The hyperfine ground state of a trapped electron with 40 nuclei

A spin 1/2, S₁, has H = Σ A S₁·I (model values, MHz) with 8 × ¹⁹F (I = 1/2, A = 30), 8 × ¹⁹F (I = 1/2, A = 20), 12 × ³⁹K (I = 3/2, A = 12) and 12 × ³⁵Cl (I = 3/2, A = 5). Bound the lowest energy E₀.

Bounds are rounded outwards (lower ones down, upper ones up), term by term in the sums for δ. Errors come from the printed bounds.

E₀ is at least the sum of the minima of H's parts, and for spins a ≤ b a dot product lies between −a(b+1) and ab. Nucleus by nucleus, E₀ ≥ −8×30×(1/2)×(1/2 + 1) − 8×20×(1/2)×(1/2 + 1) − 12×12×(1/2)×(3/2 + 1) − 12×5×(1/2)×(3/2 + 1) = −555.

Call the groups' total spins S₂ to S₅. A star of bonds has no sign problem, so by Perron–Frobenius the ground state has each at its largest size, K = 8×1/2 = 4 for S₂, 8×1/2 = 4 for S₃, 12×3/2 = 18 for S₄ and 12×3/2 = 18 for S₅. Lieb–Mattis gives its total spin, S = |4 + 4 + 18 + 18 − 1/2| = 87/2. The collinear state gives E₀ ≤ −(1/2)×(30×4 + 20×4 + 12×18 + 5×18) = −253, and group by group E₀ ≥ −30×(1/2)×(4 + 1) − 20×(1/2)×(4 + 1) − 12×(1/2)×(18 + 1) − 5×(1/2)×(18 + 1) = −286.5.

Slice the couplings into nested layers, each with one coupling to a sum of spins S(…):
  10 S₁·S₂ ≥ −10×(1/2)×(4 + 1) = −25
  8 S₁·S(2,3) ≥ −8×(1/2)×(8 + 1) = −36
  7 S₁·S(2,3,4) ≥ −7×(1/2)×(26 + 1) = −94.5
  5 S₁·S(2,3,4,5) ≥ −5×(1/2)×(44 + 1) = −112.5
So E₀ ≥ −268.

For spin 1/2 and A > 0 the ground state has every group up and the central spin down, mixed with single flip-flops. Its energy is −ΣAK/2 − δ, where the secular equation reads δ = Σ A²K/(2ΣAK + 2δ − A). Here 2ΣAK = 1012 and A²K = 30²×4 = 3600, 20²×4 = 1600, 12²×18 = 2592, 5²×18 = 450. The right side falls with δ, so upper and lower bounds alternate, starting from half the largest A:
  δ ≤ 15 gives δ ≥ 3600/1012 + 1600/1022 + 2592/1030 + 450/1037 ≥ 3.557 + 1.565 + 2.516 + 0.433 = 8.071
  δ ≥ 8.071 gives δ ≤ 3600/998.142 + 1600/1008.142 + 2592/1016.142 + 450/1023.142 ≤ 3.607 + 1.588 + 2.551 + 0.44 = 8.186
  δ ≤ 8.186 gives δ ≥ 3600/998.372 + 1600/1008.372 + 2592/1016.372 + 450/1023.372 ≥ 3.6058 + 1.5867 + 2.5502 + 0.4397 = 8.1824
  δ ≥ 8.1824 gives δ ≤ 3600/998.3648 + 1600/1008.3648 + 2592/1016.3648 + 450/1023.3648 ≤ 3.6059 + 1.5868 + 2.5503 + 0.4398 = 8.1828
So E₀ ≥ −(1012/4 + 8.1828) = −261.1828, and E₀ ≤ −261.1824.

From above, couple spins of sizes a and b to c (a ⊗ b → c), step by step. In a coupled state Sᵢ acts as gᵢS(X) (projection theorem), with g = 1 at first. Joining X to Y adds the energy G times the product S(X)·S(Y), where G = Σ A gᵢgⱼ over the bonds between them:
  Align S(2,3,4) to 26: g = 2/13 for spin 4 and 9/13 for spin 18.
  S₁ with S(2,3,4), 1/2 ⊗ 26 → 51/2: product (675.75 − 0.75 − 702)/2 = −13.5, G = 30×(2/13) + 20×(2/13) + 12×(9/13) = 16, energy −216; g scales by (0.75 − 13.5)/675.75 = −1/53 and 54/53.
  S(1,2,3,4) with S₅, 51/2 ⊗ 18 → 87/2: product (1935.75 − 675.75 − 342)/2 = 459, G = 5×(−1/53) = −5/53, energy −2295/53.
So E₀ ≤ −216 − 2295/53 = −13743/53, with S = 87/2.

Diagonalizing 5 states certifies −261.1827 ≤ E₀ ≤ −261.1826 MHz. Measured from the upper end, and relative to the 8.1826 that it gains below the collinear state, the errors are 3591% for nuclei, 309% for groups, 83% for layers, <0.01% for δ's lower bound on E₀ and 23% for the coupled state. At total Sᶻ = 87/2, ⟨Sᶻ⟩ ≈ −0.484 for S₁, 3.993 for S₂, 3.997 for S₃, 17.995 for S₄ and 17.999 for S₅.